Testing the textbook uncertainty estimate for a Coulomb potential with a 1/r⁴ core in two dimensions

(a) A particle in two dimensions has H = −∇² + V with V = 1/(4r⁴) − 4/r (ħ²/2m = 1). E₀ is its lowest energy. The kinetic energy here is at least 1/⟨r²⟩. Let C be the minimum over s > 0 of F = 1/s² + V(s). Prove or refute the claim E₀ ≥ C.
(b) As in (a), with V = 1/(4r⁴) − 8/r.
(c) As in (a), with V = 1/(4r⁴) − 12/r.

Bounds, including those on C, are rounded outwards (lower ones down, upper ones up). Gaps and percentages come from the rounded numbers as printed.

(a) The ground state has no node, so work among radial states. Here ∇²ψ = ψ″ + ψ′/r, with weight r.

Jensen's inequality would settle it if V were convex in r², but −4/r is concave in it. Here F = −4/s + 1/s² + 1/(4s⁴), and
  s⁴(F + 143/50) = 143s⁴/50 − 4s³ + s² + 1/4 = (s − 5/6)²(143s²/50 + 23s/30 + 383/1656) + (25/414)(s − 73/60)² ≥ 0
while F(4/5) = −5 + 25/16 + 625/1024 = −2895/1024 < −2.82. So C is at most that, and at least −143/50 = −2.86.

For real W(r), integrating ‖ψ′ + Wψ‖² by parts gives H = A†A + U, with A = d/dr + W and U = V + div W − W², where div W = W′ + W/r (it is enough to treat ψ that vanish near r = 0). As A†A ≥ 0, E₀ ≥ inf U, and a number lies under U if the difference can be written with no negative term. With W = b + a/r, U = −b² + (−2ab + b − 4)/r − a²/r² + 1/(4r⁴), and inf U is largest near a = −1.16 and b = 1.57. For W = 3/2 − 1/r,
  div W = 3/(2r) and W² = 9/4 − 3/r + 1/r²
  U = −9/4 + 1/(2r) − 1/r² + 1/(4r⁴)
  r⁴(U + 95/36) = 7r⁴/18 + r³/2 − r² + 1/4 = (r − 3/4)²(7r²/18 + 13r/12 + 13/32) + 11/512 ≥ 0
so E₀ ≥ −95/36 > −2.64. That exceeds C, so the claim is true here.

Upper bound. The mean energy of any trial state is at least E₀. Take ψ = φ = r^(7/3) e^(−7r/3), so that ψ′/φ = 7/(3r) − 7/3. Averaging over the normalized φ², ⟨rⁿ⁺¹⟩/⟨rⁿ⟩ = (3n + 20)/14, so ⟨1/r⁴⟩ = 343/187, ⟨1/r²⟩ = 14/17 and ⟨1/r⟩ = 14/17. Then
  kinetic = ⟨49/9 − 98/(9r) + 49/(9r²)⟩ = 49/9 − 1372/153 + 686/153 = 49/51
  potential = ⟨−4/r + 1/(4r⁴)⟩ = −56/17 + 343/748 = −2121/748
and E₀ ≤ 49/51 − 2121/748 = −4207/2244 < −1.87.

So −2.64 ≤ E₀ ≤ −1.87, a gap of 40% of the binding energy. Numerically (uncertified) E₀ ≈ −1.949. On the same scale the lower bound misses it by 35%, and the upper by 4.1%. C ≈ −2.843 lies below the numerical E₀ by 46% of that scale.

(b) Jensen's inequality would settle it if V were convex in r², but −8/r is concave in it. Here F = −8/s + 1/s² + 1/(4s⁴), and
  s⁴(F + 26/3) = 26s⁴/3 − 8s³ + s² + 1/4 = (s − 3/5)²(26s²/3 + 12s/5 + 211/325) + (36/325)(s − 23/60)² ≥ 0
while F(3/5) = −40/3 + 25/9 + 625/324 = −2795/324 < −8.62. So C is at most that, and at least −26/3 > −8.67.

With W = b + a/r, U = −b² + (−2ab + b − 8)/r − a²/r² + 1/(4r⁴), and inf U is largest near a = −1.51 and b = 2.65. For W = 5/2 − 3/(2r),
  div W = 5/(2r) and W² = 25/4 − 15/(2r) + 9/(4r²)
  U = −25/4 + 2/r − 9/(4r²) + 1/(4r⁴)
  r⁴(U + 31/4) = 3r⁴/2 + 2r³ − 9r²/4 + 1/4 = (r − 1/2)²(3r²/2 + 7r/2 + 7/8) + 1/32 ≥ 0
so E₀ ≥ −31/4 = −7.75. That exceeds C, so the claim is true here.

Upper bound. Take ψ = φ = r³ e^(−4r), so that ψ′/φ = 3/r − 4. Averaging over the normalized φ², ⟨rⁿ⁺¹⟩/⟨rⁿ⟩ = (n + 8)/8, so ⟨1/r⁴⟩ = 512/105, ⟨1/r²⟩ = 32/21 and ⟨1/r⟩ = 8/7. Then
  kinetic = ⟨16 − 24/r + 9/r²⟩ = 16 − 192/7 + 96/7 = 16/7
  potential = ⟨−8/r + 1/(4r⁴)⟩ = −64/7 + 128/105 = −832/105
and E₀ ≤ 16/7 − 832/105 = −592/105 < −5.63.

So −7.75 ≤ E₀ ≤ −5.63, a gap of 37% of the binding energy. Numerically (uncertified) E₀ ≈ −5.783. On the same scale the lower bound misses it by 34%, and the upper by 2.6%. C ≈ −8.627 lies below the numerical E₀ by 49% of that scale.

(c) Jensen's inequality would settle it if V were convex in r², but −12/r is concave in it. Here F = −12/s + 1/s² + 1/(4s⁴), and
  s⁴(F + 16) = 16s⁴ − 12s³ + s² + 1/4 = (s − 1/2)²(16s² + 4s + 1) ≥ 0
while F(1/2) = −24 + 4 + 4 = −16. So C is exactly that.

With W = b + a/r², U = −b² + (b − 12)/r − 2ab/r² − a/r³ + (1/4 − a²)/r⁴, and inf U is largest near a = −0.500 and b = 2.01. For W = 2 − 1/(2r²),
  div W = 2/r + 1/(2r³) and W² = 4 − 2/r² + 1/(4r⁴)
  U = −4 − 10/r + 2/r² + 1/(2r³)
  r³(U + 13) = 9r³ − 10r² + 2r + 1/2 = 9r(r − 2/3)² + 2(r − 1/2)² ≥ 0
so E₀ ≥ −13. That exceeds C, so the claim is true here.

Upper bound. Take ψ = φ = r³ e^(−5r), so that ψ′/φ = 3/r − 5. Averaging over the normalized φ², ⟨rⁿ⁺¹⟩/⟨rⁿ⟩ = (n + 8)/10, so ⟨1/r⁴⟩ = 250/21, ⟨1/r²⟩ = 50/21 and ⟨1/r⟩ = 10/7. Then
  kinetic = ⟨25 − 30/r + 9/r²⟩ = 25 − 300/7 + 150/7 = 25/7
  potential = ⟨−12/r + 1/(4r⁴)⟩ = −120/7 + 125/42 = −85/6
and E₀ ≤ 25/7 − 85/6 = −445/42 < −10.59.

So −13.00 ≤ E₀ ≤ −10.59, a gap of 25% of the zero-point energy (9.81). Numerically (uncertified) E₀ ≈ −10.790. On the same scale the lower bound misses it by 23%, and the upper by 2.0%. C = −16 lies below the numerical E₀ by 53% of that scale.